The spin of six strongly repelling electrons on a seven-site cluster with 13 bonds

The seven sites have one orbital each, and the 13 bonds are 1–2–3–4–5–6, 1–6, 1–7, 2–5, 3–6, 3–7, 4–6, 4–7 and 5–7. The Hamiltonian is H = −t Σ hᵢⱼ + U Σ nᵢ↑nᵢ↓, where hᵢⱼ = Σσ (c†ᵢσ cⱼσ + h.c.) hops along a bond. Here t = −1, so energies are in units of |t|.

This finite Hubbard model holds six electrons, and E(S) is its lowest energy with total spin S. Which spin does the ground state have at large U, and from which U on can that be proved?

Each U that suffices for the proof is rounded up, as are bounds marked ≤, and any U up to which a trial state wins is rounded down. Ratios and percentages come from the printed numbers.

The one-electron levels are −3, −1.4893, 0 (three times), 0.7108 and 3.7785. The fully polarized state fills the lowest six, for an energy of −3.7785 at any U. There is one hole, and the product of the matrix elements −t is positive around every loop, so Nagaoka's theorem puts that state among the lowest at U = ∞. Let T be the hopping, P project on states with no doubly occupied site, and Q = 1 − P. At U = ∞ only PTP is left.

S | multiplets in P | in Q | lowest of T | lowest of PTP
0 | 35 | 455 | −8.9786 | −2.9109
1 | 63 | 525 | −8.9786 | −3.4043
2 | 35 | 105 | −7.4893 | −3.5764
3 | 7 | 0 | −3.7785 | −3.7785

The septet wins at U = ∞, and since that state feels no repulsion, its energy E* ≈ −3.7785 is an upper bound at every U. For another spin, let γ be the height of PTP above E*, and κ the depth of T below E*, so that Q(H − E*)Q ≥ U − κ. With B = QTP, the Schur complement shows that this spin lies above E* once U > κ + ‖B(PTP − E*)⁻¹B†‖, and more crudely once U > κ + ‖B‖²/γ. For S = 2 the crude value is about 3.7108 + 16.672/0.2021. Keeping all of QHQ gives the exact U at which the spin passes E*. Each value is rounded up and verified (0.4 s in all), and covers every larger U.

S | κ | γ | ‖B‖² | U that suffices: crude | with the resolvent | with all of QHQ
0 | 5.2001 | 0.8676 | 28.306 | 37.9 | 21.5 | 14.9
1 | 5.2001 | 0.3742 | 24.481 | 70.7 | 30.8 | 24.7
2 | 3.7108 | 0.2021 | 16.672 | 86.3 | 33.6 | 29.3

So the ground state is a septet for every U ≥ 29.3. The crude test asks for 2.9 times that, and the resolvent for 1.15 times. Trial states show where full polarization fails. Moving the top electron to the lowest orbital with its spin reversed gains 3.7108, and costs U times the double occupancy Σ⟨nᵢ↑⟩⟨nᵢ↓⟩ = 2×0.5516×0.1667 + 4×0.8300×0.1667 ≈ 0.737. A Gutzwiller factor g on the doubly occupied amplitudes trades one for the other.

g | ⟨T⟩ − E* ≤ | double occupancy ≤ | beats E* for U <
1 | −3.7108 | 0.73719 | 5.03
0.7 | −3.5237 | 0.57885 | 6.08
0.5 | −2.9854 | 0.41220 | 7.24
0.3 | −1.7795 | 0.20157 | 8.82
0.2 | −0.8703 | 0.10089 | 8.62
0.1 | 0.1785 | 0.02729 | never

The best state with one reversed spin beats E* up to U = 29.2. The threshold for full polarization therefore lies between 29.2 and 29.3. The table's best Gutzwiller state gets to 30% of the latter. Uncertified values of E(S) − E*, for the spins that depend on U, are:

U | S = 0 | S = 1 | S = 2
1 | −4.141 | −4.138 | −3.012
2 | −3.294 | −3.273 | −2.402
5 | −1.704 | −1.672 | −1.194
10 | −0.518 | −0.640 | −0.476
20 | 0.298 | −0.094 | −0.111
50 | 0.637 | 0.196 | 0.092
100 | 0.752 | 0.286 | 0.147

Other electron numbers N < 7 go the same way.

N | E* | other S | κ | γ | ‖B‖² | U with the resolvent | with all of QHQ
2 | −4.9324 (S = 0) | 1 | −0.4431 | 0.4431 | 0.00 | 0 | 0
3 | −6.0330 (S = 1/2) | 3/2 | −1.5437 | 1.5437 | 0.00 | 0 | 0
4 | −5.6177 (S = 0) | 1 | 1.8716 | 0.2320 | 19.30 | 34.6 | 29.7
4 | the same | 2 | −1.1284 | 1.1284 | 0.00 | 0 | 0
5 | −4.9463 (S = 1/2) | 3/2 | 2.5430 | 0.1114 | 18.56 | 59 | 54.5
5 | the same | 5/2 | −0.4570 | 0.4570 | 0.00 | 0 | 0